H₆⁵⁺ as a triangle with its edges' midpoints: a two-sided bound from Temple's inequality, with the next level bounded by Sturmians

An electron moves around these fixed nuclei, with positions (x, y, z) in bohr:
  1: charge 1 at (2.08, 0, 0)
  2: charge 1 at (−1.04, 1.8, 0)
  3: charge 1 at (−1.04, −1.8, 0)
  4: charge 1 at (0.52, 0.9, 0)
  5: charge 1 at (−1.04, 0, 0)
  6: charge 1 at (0.52, −0.9, 0)
E is the ground-state energy. In atomic units, without the constant repulsion between the nuclei, H = −∇²/2 + V, where V is the sum over the nuclei of −(charge)/(distance from the nucleus). Write Δ for ∇².
A variational calculation with many Gaussians gives E ≈ −3.2980 (computed). It guides the search, but the proof does not rely on it. The task is to bound E from both sides, without a basis set. Proved bounds are rounded outwards at each step, and the window comes from the printed bounds.

Let E₁ be the next level among states that are even in y and z, as the lowest one is. On these states (H − E)(H − E₁) ≥ 0, as no level lies between. For a trial state with mean ⟨H⟩ < E₁ and variance σ² = ⟨H²⟩ − ⟨H⟩², that gives
  ⟨H⟩ − σ²/(E₁ − ⟨H⟩) ≤ E ≤ ⟨H⟩ (Temple's inequality).
E₁ may be replaced by a proved lower bound that is still above ⟨H⟩, but not by a variational estimate, which is too high. So first bound E₁ from below.

Let T = (k² − ∇²)/2. By the Birman–Schwinger principle, H has as many levels below −k²/2 as −kT⁻¹V has eigenvalues above k. For one nucleus of charge Z, that operator's eigenvalues are Z/n, and its eigenfunctions are the Sturmians of shell n, which are hydrogen-like orbitals that all have the exponent k. Keep the shells n ≤ N on each nucleus, and raise its other eigenvalues to Z/(N + 1). In the inner product ⟨f|T|g⟩, that gives
  −kT⁻¹V ≤ C + F,
where the number C is the sum of Z/(N + 1) over the nuclei, and F is the sum of Z(1/n − 1/(N + 1)) times the projection on each shell that is kept. F has finite rank, so its eigenvalues are those of a small matrix of the Sturmians' overlaps. These are polynomials times exponentials, such as (1 + kR) exp(−kR) for two 1s Sturmians a distance R apart. If C plus F's second largest eigenvalue on these states is at most k, then E₁ ≥ −k²/2. Each step tries one more shell on each group of nuclei, up to N = 3, and keeps the best if it gains enough. Here are the smallest such k, rounded up, as shells are added, where N is listed for the groups of nuclei {1, 2, 3} and {4, 5, 6}:
  N | size of the matrix | C | k | F's two largest eigenvalues | −k²/2, rounded down
  1, 1 | 4 | 3.000 | 3.51 | 0.521, 0.504 | −6.17
  2, 1 | 9 | 2.500 | 3.17 | 0.672, 0.667 | −5.03
  1, 2 | 9 | 2.500 | 3.16 | 0.712, 0.656 | −5.00 (kept)
  2, 2 | 14 | 2.000 | 2.71 | 0.826, 0.707 | −3.68 (kept)
  1, 3 | 19 | 2.250 | 3.01 | 0.869, 0.755 | −4.54
  3, 2 | 24 | 1.750 | 2.55 | 0.972, 0.795 | −3.26 (kept)
  2, 3 | 24 | 1.750 | 2.58 | 1.045, 0.824 | −3.33
  3, 3 | 34 | 1.500 | 2.43 | 1.227, 0.921 | −2.96 (kept)
At k = 2.43, the condition was verified in interval arithmetic, which proves E₁ ≥ −2.96.

Terms that are alike share a coefficient, and are written as sums:
  Σ is over all the nuclei
  Σ_A is over nuclei 1, 2 and 3
  Σ_B is over nuclei 4, 5 and 6
  Σ_K is over the pairs (1, 4), (1, 6), (2, 4), (2, 5), (3, 5) and (3, 6), 1.8 apart
  Σ_L is over the pairs (4, 5), (4, 6) and (5, 6), 1.8 apart
  Σ_T is over the triples (1, 4, 6), (2, 4, 5) and (3, 5, 6)
  Σ_U is over the triple (4, 5, 6)
Inside a sum, a, b and d are the electron's distances from the first, second and third nucleus. So |∇a| = 1 and Δa = 2/a, and c = ∇a·∇b is the cosine of the angle between the directions to the two nuclei. Also r² = x² + y² + z².

Now take ψ = P, with P a combination of Slater-like functions, so that Hψ = VP − ΔP/2. The variance is the mean square of Hψ/ψ − ⟨H⟩, the deviation of the local energy. The tables of regions show where that is large, but do not steer the search. Each round scans a fixed list of functions, with exponents and constants sized from the variational calculation, skipping any that are nearly combinations of those in use. Of the candidates that do not raise ⟨H⟩ too far, it keeps the one that gives the least σ². The others shown are sampled afterwards, favouring a low σ² or ⟨H⟩ but leaving out near-ties with the one kept. These rounds are only computed, and the last state is then treated rigorously.

Using the computed E, draw an exponent at random near 0.9√(−2E), and round it. Start with equal orbitals on all the nuclei, P = Σ(exp(−2.3a)).
Then ⟨H⟩ ≈ −2.722 and σ² ≈ 6.1. As ⟨H⟩ is above −2.96, this gives no lower bound yet.

Round 1. The variance comes from these regions:
  region | probability | share of σ² | mean deviation there
  within 0.5 of nucleus 1, 2 or 3 | 15% | 48% | 2.5
  within 0.5 of nucleus 4, 5 or 6 | 17% | 38% | 1.5
  elsewhere | 68% | 14% | −0.9
Some of the candidates have these Laplacians:
  f = Σ_K((a² − b²) exp(−6a)), Δf = Σ_K((−36a + 12b²/a + 36a² − 36b² + 24bc) exp(−6a)).
  f = Σ_K((a + b) exp(−1.15a − 1.15b)), Δf = Σ_K((2/a − 2.3(a + b)/a + 2/b − 2.3(a + b)/b − 4.6(1 + c) + 2.645(1 + c)(a + b)) exp(−1.15a − 1.15b)).
  f = Σ_L((a + b) exp(−1.15a − 1.15b)), Δf = Σ_L((2/a − 2.3(a + b)/a + 2/b − 2.3(a + b)/b − 4.6(1 + c) + 2.645(1 + c)(a + b)) exp(−1.15a − 1.15b)).
  f = exp(−2.3√(3 + r²)), Δf = (5.29r²/(3 + r²) + 2.3r²/((3 + r²)√(3 + r²)) − 6.9/√(3 + r²)) exp(−2.3√(3 + r²)).
With the coefficients that minimize σ² for each of the 86 candidates, the results include:
  function | its coefficient | ⟨H⟩ | σ²
  Σ_K((a² − b²) exp(−6a)) | 0.051 | −2.817 | 3.93
  Σ_K((a + b) exp(−1.15a − 1.15b)) | 4.2 | −3.161 | 0.182
  Σ_L((a + b) exp(−1.15a − 1.15b)) | 6.3 | −3.288 | 0.0478
  exp(−2.3√(3 + r²)) | 140 | −3.251 | 0.237
Keep Σ_L((a + b) exp(−1.15a − 1.15b)). Rounded, P = Σ(exp(−2.3a)) + 6 Σ_L((a + b) exp(−1.15a − 1.15b)).
Then ⟨H⟩ ≈ −3.29 and σ² ≈ 0.048. Temple's correction is about 0.048/0.33 ≈ 0.15.

Round 2. The variance comes from these regions:
  region | probability | share of σ² | mean deviation there
  within 0.5 of nucleus 1, 2 or 3 | 2% | 35% | within ±0.05
  within 0.5 of nucleus 4, 5 or 6 | 13% | 16% | −0.17
  in between | 84% | 47% | 0.02
  over 2 from every nucleus | 1% | 2% | 0.28
Some of the candidates have these Laplacians:
  f = Σ_B(exp(−2.3a)), Δf = Σ_B((5.29 − 4.6/a) exp(−2.3a)).
  f = Σ_A(exp(−4a)), Δf = Σ_A((16 − 8/a) exp(−4a)).
  f = Σ_L(exp(−0.46a − 1.84b) + exp(−1.84a − 0.46b)), Δf = Σ_L((−0.92/a − 3.68/b + 0.2116(17 + 8c)) exp(−0.46a − 1.84b) + (−3.68/a − 0.92/b + 0.2116(17 + 8c)) exp(−1.84a − 0.46b)).
  f = Σ_A(exp(−2.3a)), Δf = Σ_A((5.29 − 4.6/a) exp(−2.3a)).
With the coefficients that minimize σ² for each of the 85 candidates, the results include:
  function | its coefficient | ⟨H⟩ | σ²
  Σ_B(exp(−2.3a)) | 0.89 | −3.2867 | 0.0330
  Σ_A(exp(−4a)) | −0.32 | −3.2902 | 0.0264
  Σ_L(exp(−0.46a − 1.84b) + exp(−1.84a − 0.46b)) | 1.6 | −3.2871 | 0.0278
  Σ_U((a + b + d) exp(−0.77a − 0.77b − 0.77d)) | −7.4 | −3.2884 | 0.0445
  Σ_A(exp(−2.3a)) | −0.47 | −3.2867 | 0.0330
  Σ_T(exp(−0.77a − 0.77b − 0.77d)) | 9.9 | −3.2947 | 0.0229
Keep Σ_T(exp(−0.77a − 0.77b − 0.77d)). Rounded, P = Σ(exp(−2.3a)) + 5 Σ_L((a + b) exp(−1.15a − 1.15b)) + 10 Σ_T(exp(−0.77a − 0.77b − 0.77d)).
Then ⟨H⟩ ≈ −3.295 and σ² ≈ 0.023. Temple's correction is about 0.023/0.34 ≈ 0.068.

Round 3. The variance comes from these regions:
  region | probability | share of σ² | mean deviation there
  within 0.5 of nucleus 1, 2 or 3 | 2% | 38% | 0.2
  within 0.5 of nucleus 4, 5 or 6 | 13% | 39% | −0.20
  in between | 84% | 22% | 0.02
  over 2 from every nucleus | 1% | 1% | 0.17
Some of the candidates have these Laplacians:
  f = Σ_L((a² − b²) exp(−6a) + (b² − a²) exp(−6b)), Δf = Σ_L((−36a + 12b²/a + 36a² − 36b² + 24bc) exp(−6a) + (12a²/b − 36b − 36a² + 24ac + 36b²) exp(−6b)).
  f = Σ_K(ab exp(−2a − 2b)), Δf = Σ_K((2a/b + 2b/a − 8a − 8b + 2c + 8ab − 4ac − 4bc + 8abc) exp(−2a − 2b)).
  f = Σ_L(b exp(−2.3a) + a exp(−2.3b)), Δf = Σ_L((2/b − 4.6b/a + 5.29b − 4.6c) exp(−2.3a) + (2/a − 4.6a/b + 5.29a − 4.6c) exp(−2.3b)).
With the coefficients that minimize σ² for each of the 84 candidates, the results include:
  function | its coefficient | ⟨H⟩ | σ²
  Σ_L(exp(−2.3b)/(1 + a) + exp(−2.3a)/(1 + b)) | 1.6 | −3.2965 | 0.00657
  Σ_L((a² − b²) exp(−6a) + (b² − a²) exp(−6b)) | −0.028 | −3.2947 | 0.0182
  Σ_L(exp(−0.46a − 1.84b) + exp(−1.84a − 0.46b)) | 1.8 | −3.2967 | 0.00517
  Σ_K(ab exp(−2a − 2b)) | 1.7 | −3.2945 | 0.0226
  Σ_L(b exp(−2.3a) + a exp(−2.3b)) | 0.24 | −3.2958 | 0.0109
Keep Σ_L(exp(−0.46a − 1.84b) + exp(−1.84a − 0.46b)). Rounded, P = Σ(exp(−2.3a)) + 7 Σ_L((a + b) exp(−1.15a − 1.15b)) + 15 Σ_T(exp(−0.77a − 0.77b − 0.77d)) + 1.8 Σ_L(exp(−0.46a − 1.84b) + exp(−1.84a − 0.46b)).
Then ⟨H⟩ ≈ −3.297 and σ² ≈ 0.0052. Temple's correction is about 0.0052/0.34 ≈ 0.015.

Round 4. The variance comes from these regions:
  region | probability | share of σ² | mean deviation there
  within 0.5 of nucleus 1, 2 or 3 | 1% | 19% | −0.18
  within 0.5 of nucleus 4, 5 or 6 | 14% | 9% | −0.02
  in between | 84% | 68% | 0.01
  over 2 from every nucleus | 1% | 4% | 0.14
Some of the candidates have these Laplacians:
  f = Σ_B(exp(−2.3a)/(3 + a)), Δf = Σ_B((−4.6/(a(3 + a)) + 5.29/(3 + a) − 2/(a(3 + a)²) + 4.6/(3 + a)² + 2/(3 + a)³) exp(−2.3a)).
  f = Σ_K(exp(−2.3a)/(1 + b)), Δf = Σ_K((−4.6/(a(1 + b)) + 5.29/(1 + b) − 2/(b(1 + b)²) + 4.6c/(1 + b)² + 2/(1 + b)³) exp(−2.3a)).
  f = Σ_K(exp(−1.84a − 0.46b)), Δf = Σ_K((−3.68/a − 0.92/b + 0.2116(17 + 8c)) exp(−1.84a − 0.46b)).
With the coefficients that minimize σ² for each of the 83 candidates, the results include:
  function | its coefficient | ⟨H⟩ | σ²
  Σ_B(exp(−2.3a)/(3 + a)) | −1.2 | −3.29673 | 0.00486
  Σ_K(ab exp(−2a − 2b)) | 5.2 | −3.29741 | 0.00346
  Σ_K(exp(−2.3a)/(1 + b)) | 0.54 | −3.29661 | 0.00507
  Σ_K(exp(−1.84a − 0.46b)) | −9.0 | −3.29711 | 0.00288
Keep Σ_K(exp(−1.84a − 0.46b)). Rounded, P = Σ(exp(−2.3a)) − 34 Σ_L((a + b) exp(−1.15a − 1.15b)) − 44 Σ_T(exp(−0.77a − 0.77b − 0.77d)) − 18 Σ_L(exp(−0.46a − 1.84b) + exp(−1.84a − 0.46b)) − 9 Σ_K(exp(−1.84a − 0.46b)).
Then ⟨H⟩ ≈ −3.2971 and σ² ≈ 0.0029. Temple's correction is about 0.0029/0.34 ≈ 0.0085.

Round 5. The variance comes from these regions:
  region | probability | share of σ² | mean deviation there
  within 0.5 of nucleus 1, 2 or 3 | 2% | 6% | −0.04
  within 0.5 of nucleus 4, 5 or 6 | 14% | 22% | within ±0.005
  in between | 83% | 66% | within ±0.0005
  over 2 from every nucleus | 1% | 6% | 0.14
Some of the candidates have these Laplacians:
  f = Σ_K(exp(−0.46a − 1.84b)), Δf = Σ_K((−0.92/a − 3.68/b + 0.2116(17 + 8c)) exp(−0.46a − 1.84b)).
  f = Σ_K(b exp(−2.3a)), Δf = Σ_K((2/b − 4.6b/a + 5.29b − 4.6c) exp(−2.3a)).
  f = Σ_K(b² exp(−2.3a)), Δf = Σ_K((6 − 4.6b²/a + 5.29b² − 9.2bc) exp(−2.3a)).
With the coefficients that minimize σ² for each of the 82 candidates, the results include:
  function | its coefficient | ⟨H⟩ | σ²
  Σ_K(exp(−0.46a − 1.84b)) | −1.8 | −3.29750 | 0.00184
  Σ_T(abd exp(−0.77a − 0.77b − 0.77d)) | 0.52 | −3.29708 | 0.00283
  Σ_K(b exp(−2.3a)) | 0.62 | −3.29710 | 0.00280
  Σ_L(b exp(−2.3a) + a exp(−2.3b)) | −0.21 | −3.29741 | 0.00192
  Σ_K(b² exp(−2.3a)) | no gain (meaning under about 1%)
  Σ_K(ab exp(−2a − 2b)) | 34 | −3.29768 | 0.00147
Keep Σ_K(ab exp(−2a − 2b)). Rounded, P = Σ(exp(−2.3a)) + 37 Σ_L((a + b) exp(−1.15a − 1.15b)) + 30 Σ_T(exp(−0.77a − 0.77b − 0.77d)) + 19 Σ_L(exp(−0.46a − 1.84b) + exp(−1.84a − 0.46b)) + 9 Σ_K(exp(−1.84a − 0.46b)) + 34 Σ_K(ab exp(−2a − 2b)).
Then ⟨H⟩ ≈ −3.2977 and σ² ≈ 0.0015. Temple's correction is about 0.0015/0.34 ≈ 0.0044.

Round 6. The variance comes from these regions:
  region | probability | share of σ² | mean deviation there
  within 0.5 of nucleus 1, 2 or 3 | 2% | 12% | −0.01
  within 0.5 of nucleus 4, 5 or 6 | 14% | 19% | 0.006
  in between | 83% | 60% | −0.002
  over 2 from every nucleus | 1% | 9% | 0.12
Some of the candidates have these Laplacians:
  f = Σ_L(b² exp(−2.3a) + a² exp(−2.3b)), Δf = Σ_L((6 − 4.6b²/a + 5.29b² − 9.2bc) exp(−2.3a) + (6 − 4.6a²/b + 5.29a² − 9.2ac) exp(−2.3b)).
  f = exp(−4√(1 + r²)), Δf = (16r²/(1 + r²) + 4r²/((1 + r²)√(1 + r²)) − 12/√(1 + r²)) exp(−4√(1 + r²)).
  f = Σ_A(a² exp(−6a)), Δf = Σ_A((6 − 36a + 36a²) exp(−6a)).
With the coefficients that minimize σ² for each of the 80 candidates, the results include:
  function | its coefficient | ⟨H⟩ | σ²
  Σ_L(b² exp(−2.3a) + a² exp(−2.3b)) | −0.14 | −3.29768 | 0.00103
  exp(−4√(1 + r²)) | 25 | −3.29776 | 0.00105
  exp(−2.3√(3 + r²)) | 40 | −3.29767 | 0.00143
  Σ_K(exp(−2.3a)/(1 + b)) | no gain
  Σ_A(a² exp(−6a)) | −3.1 | −3.29770 | 0.00145
Keep Σ_L(b² exp(−2.3a) + a² exp(−2.3b)). Rounded, P = Σ(exp(−2.3a)) − 21 Σ_L((a + b) exp(−1.15a − 1.15b)) − 16 Σ_T(exp(−0.77a − 0.77b − 0.77d)) − 11.5 Σ_L(exp(−0.46a − 1.84b) + exp(−1.84a − 0.46b)) − 7 Σ_K(exp(−1.84a − 0.46b)) − 14 Σ_K(ab exp(−2a − 2b)) − 0.14 Σ_L(b² exp(−2.3a) + a² exp(−2.3b)).
Then ⟨H⟩ ≈ −3.2977 and σ² ≈ 0.0011. Temple's correction is about 0.0011/0.34 ≈ 0.0032.

Round 7. The variance comes from these regions:
  region | probability | share of σ² | mean deviation there
  within 0.5 of nucleus 1, 2 or 3 | 2% | 8% | 0.02
  within 0.5 of nucleus 4, 5 or 6 | 14% | 5% | −0.005
  in between | 83% | 70% | −0.001
  over 2 from every nucleus | 1% | 17% | 0.14
Some of the candidates have these Laplacians:
  f = Σ_K(exp(−1.15a − 1.15b)/(a + b)), Δf = Σ_K((−2.3/(a(a + b)) − 2.3/(b(a + b)) + 2.645(1 + c)/(a + b) − 2/(a(a + b)²) − 2/(b(a + b)²) + 4.6(1 + c)/(a + b)² + 4(1 + c)/(a + b)³) exp(−1.15a − 1.15b)).
  f = r² exp(−2.3√(1 + r²)), Δf = (6 + 5.29r⁴/(1 + r²) + 2.3r⁴/((1 + r²)√(1 + r²)) − 16.1r²/√(1 + r²)) exp(−2.3√(1 + r²)).
  f = Σ_L(exp(−1.15a − 1.15b)), Δf = Σ_L((−2.3/a − 2.3/b + 2.645(1 + c)) exp(−1.15a − 1.15b)).
  f = Σ_A(a exp(−2.3a)), Δf = Σ_A((2/a − 9.2 + 5.29a) exp(−2.3a)).
With the coefficients that minimize σ² for each of the 79 candidates, the results include:
  function | its coefficient | ⟨H⟩ | σ²
  Σ_K(exp(−1.15a − 1.15b)/(a + b)) | 1.5 | −3.297676 | 0.00101
  r² exp(−2.3√(1 + r²)) | 11 | −3.297946 | 3.24×10⁻⁴
  Σ_L(exp(−1.15a − 1.15b)) | −20 | −3.297881 | 4.69×10⁻⁴
  Σ_A(a exp(−2.3a)) | 0.41 | −3.297741 | 9.11×10⁻⁴
Keep r² exp(−2.3√(1 + r²)). Rounded, P = Σ(exp(−2.3a)) − 29.5 Σ_L((a + b) exp(−1.15a − 1.15b)) − 24 Σ_T(exp(−0.77a − 0.77b − 0.77d)) − 14 Σ_L(exp(−0.46a − 1.84b) + exp(−1.84a − 0.46b)) − 8.9 Σ_K(exp(−1.84a − 0.46b)) − 20 Σ_K(ab exp(−2a − 2b)) − 0.27 Σ_L(b² exp(−2.3a) + a² exp(−2.3b)) + 11r² exp(−2.3√(1 + r²)).
Then ⟨H⟩ ≈ −3.29795 and σ² ≈ 3.3×10⁻⁴. Temple's correction is about 3.3×10⁻⁴/0.34 ≈ 9.7×10⁻⁴.
One more round still finds a gain, but only seven rounds were planned, so stop here.

For the last state kept, integration with interval arithmetic on boxes, with separate bounds at the nuclei and far away, gives −3.298032 ≤ ⟨H⟩ ≤ −3.297873 and σ² ≤ 3.34×10⁻⁴. Temple's correction is at most 3.34×10⁻⁴/0.337 ≤ 9.92×10⁻⁴, which proves −3.299024 ≤ E ≤ −3.297873, a window of 0.0012.